Lower bounds from smaller clusters, for charges (+2, +2, −1, −2) of masses (10, 1.5, 1, 1) in a plane

Four point charges move in a continuous plane, with H = Σ pᵢ²/2mᵢ + Σᵢ<ⱼ qᵢqⱼ/rᵢⱼ and ħ = 1. Particles 1 to 4 have charges +2, +2, −1, −2 and masses 10, 1.5, 1, 1. E is the bottom of the spectrum, at zero total momentum. Labels such as 13 name groups of particles. Bound E by splitting H.

Bounds are rounded outwards (lower ones down, upper ones up), with each ν in the sums over pairs rounded down. Gaps, and percentages of them, come from the printed numbers.

If H is split into pieces, E is at least the sum of their ground energies. An attraction −g/r with kinetic energy νk²/2, where the momentum k is conjugate to the separation, has the ground energy −2g²/ν. An isolated pair has ν = 1/mᵢ + 1/mⱼ:
attracting pairs | g | ν | energy alone
13 | 2 | 1.1 | −80/11
14 | 4 | 1.1 | −29.09
23 | 2 | 5/3 | −4.8
24 | 4 | 5/3 | −19.2

Drop the repulsions (12, 34) and divide each particle's kinetic energy equally among its attractions. Rounded down, the pairs get ν₁₃ = ν₁₄ = 0.55; ν₂₃ = ν₂₄ = 5/6, so E ≥ −2[4/0.55 + 16/0.55 + 4/(5/6) + 16/(5/6)] ≥ −120.73. Better, particle 1 gives all to 14; 2 gives all to 24; 3 gives 0.5 to 13 and 0.5 to 23; 4 gives 0.78 to 14 and 0.22 to 24. Then ν₁₃ = ν₂₃ = 0.5; ν₁₄ = 0.88; ν₂₄ = 0.8866, and E ≥ −2[2 × 4/0.5 + 16/0.88 + 16/0.8866] ≥ −104.46.

At zero total momentum p₁ can be eliminated, and any combination Σcₙpₙ with cⱼ − cᵢ = 1 (and c₁ = 0) is conjugate to the separation of i and j. A semidefinite program picks
k₁₃ = 0.17p₂ + p₃ + 0.07p₄, ν₁₃ = 0.715
k₁₄ = 0.38p₂ + 0.16p₃ + p₄, ν₁₄ = 0.932
k₂₃ = −0.36p₂ + 0.64p₃ − 0.07p₄, ν₂₃ = 0.814
k₂₄ = −0.64p₂ − 0.14p₃ + 0.36p₄, ν₂₄ = 1.228
To three decimals, Σνk² is 0.764p₂² + 1.096p₃² + 1.099p₄² + 0.201p₂·p₃ + 0.201p₂·p₄ + 0.202p₃·p₄, and twice the kinetic energy is 0.767p₂² + 1.1p₃² + 1.1p₄² + 0.2p₂·p₃ + 0.2p₂·p₄ + 0.2p₃·p₄. Unrounded, the latter minus the former is positive semidefinite. So E ≥ −2[4/0.715 + 16/0.932 + 4/0.814 + 16/1.228] ≥ −81.42.

A triple can also keep part of a repulsion. Each takes a positive part of the kinetic form, which fixes its three ν (rounded here, with their shares of the isolated values; the rest of each is spent in triples that lack that pair). Its energy is at least inf (hφ)/φ for its Hamiltonian h and any φ > 0 (Barta). Here log φ is a polynomial of 255 terms in compactified distances, and Bernstein expansions verify the infimum. With optimized shares:
134: potential −1.52/r₁₃ − 1/r₁₄ + 1.5/r₃₄, with ν₁₃ = 0.5530 (50%), ν₁₄ = 0.2520 (23%), ν₃₄ = 0.3646 (18%). Its pair 13 alone would have −8.356, and the triple is above −8.488.
234: potential −1.04/r₂₃ − 0.36/r₂₄ + 0.5/r₃₄, with ν₂₃ = 0.6503 (39%), ν₂₄ = 0.1892 (11%), ν₃₄ = 0.1563 (7.8%). Its pair 23 alone would have −3.326, and the triple is above −3.407.
123: potential −0.48/r₁₃ − 0.96/r₂₃ + 0.36/r₁₂, with ν₁₃ = 0.3715 (34%), ν₂₃ = 0.6739 (40%), ν₁₂ = 0.0667 (8.7%). Its pair 23 alone would have −2.735, and the triple is above −3.770, by a smaller φ of 71 terms.
124: potential −3/r₁₄ − 3.64/r₂₄ + 3.64/r₁₂, with ν₁₄ = 0.8435 (77%), ν₂₄ = 1.3893 (83%), ν₁₂ = 0.3366 (44%). Its pair 14 alone would have −21.34, and the triple is above −23.510.
So E ≥ −8.488 − 3.407 − 3.770 − 23.510 ≥ −39.18.

From above, 200 correlated Gaussians give E ≤ −35.33, in ball arithmetic. Relative to that energy:
pieces | E ≥ | gap | seconds
pairs, equal shares | −120.73 | 242% | –
pairs, tuned shares | −104.46 | 196% | –
pairs, mixed momenta | −81.42 | 130% | 0.03
triples | −39.18 | 11% | 270
Thus −39.18 ≤ E ≤ −35.33, from the row for triples. Triples close 92% of the gap that pairs leave.

The rest is uncertified. The triples' own trial energies add up to −38.37, so up to about 21% of their gap comes from bounding them, and the rest from the splitting. With the repulsions dropped, the best triples would give about −77.4. In the Gaussian state the repulsion is 14.5 (12) and 7.18 (34), or 47% of the pairs' gap of 46.09. Each triple's mean in that state exceeds its bound. The last column is the loss, relative to |E|, of the best splitting without that triple and its copies.
triple | mean | excess, over all copies | loss without it
134 | −7.209 | 1.279 | 7.9%
234 | −2.571 | 0.836 | 1.6%
123 | −3.000 | 0.770 | 1.1%
124 | −22.553 | 0.957 | 61%

The relaxations' optimal ⟨1/r⟩, beside the Gaussian state's:
pairs | coupling | pairs' optimum | triples' optimum | Gaussians
12 | +4 | dropped | 3.6 | 3.62
13 | −2 | 11.2 | 5.9 | 4.50
14 | −4 | 17.2 | 12 | 13.1
23 | −2 | 9.83 | 5.6 | 4.73
24 | −4 | 13.0 | 6.3 | 5.33
34 | +2 | dropped | 3.0 | 3.59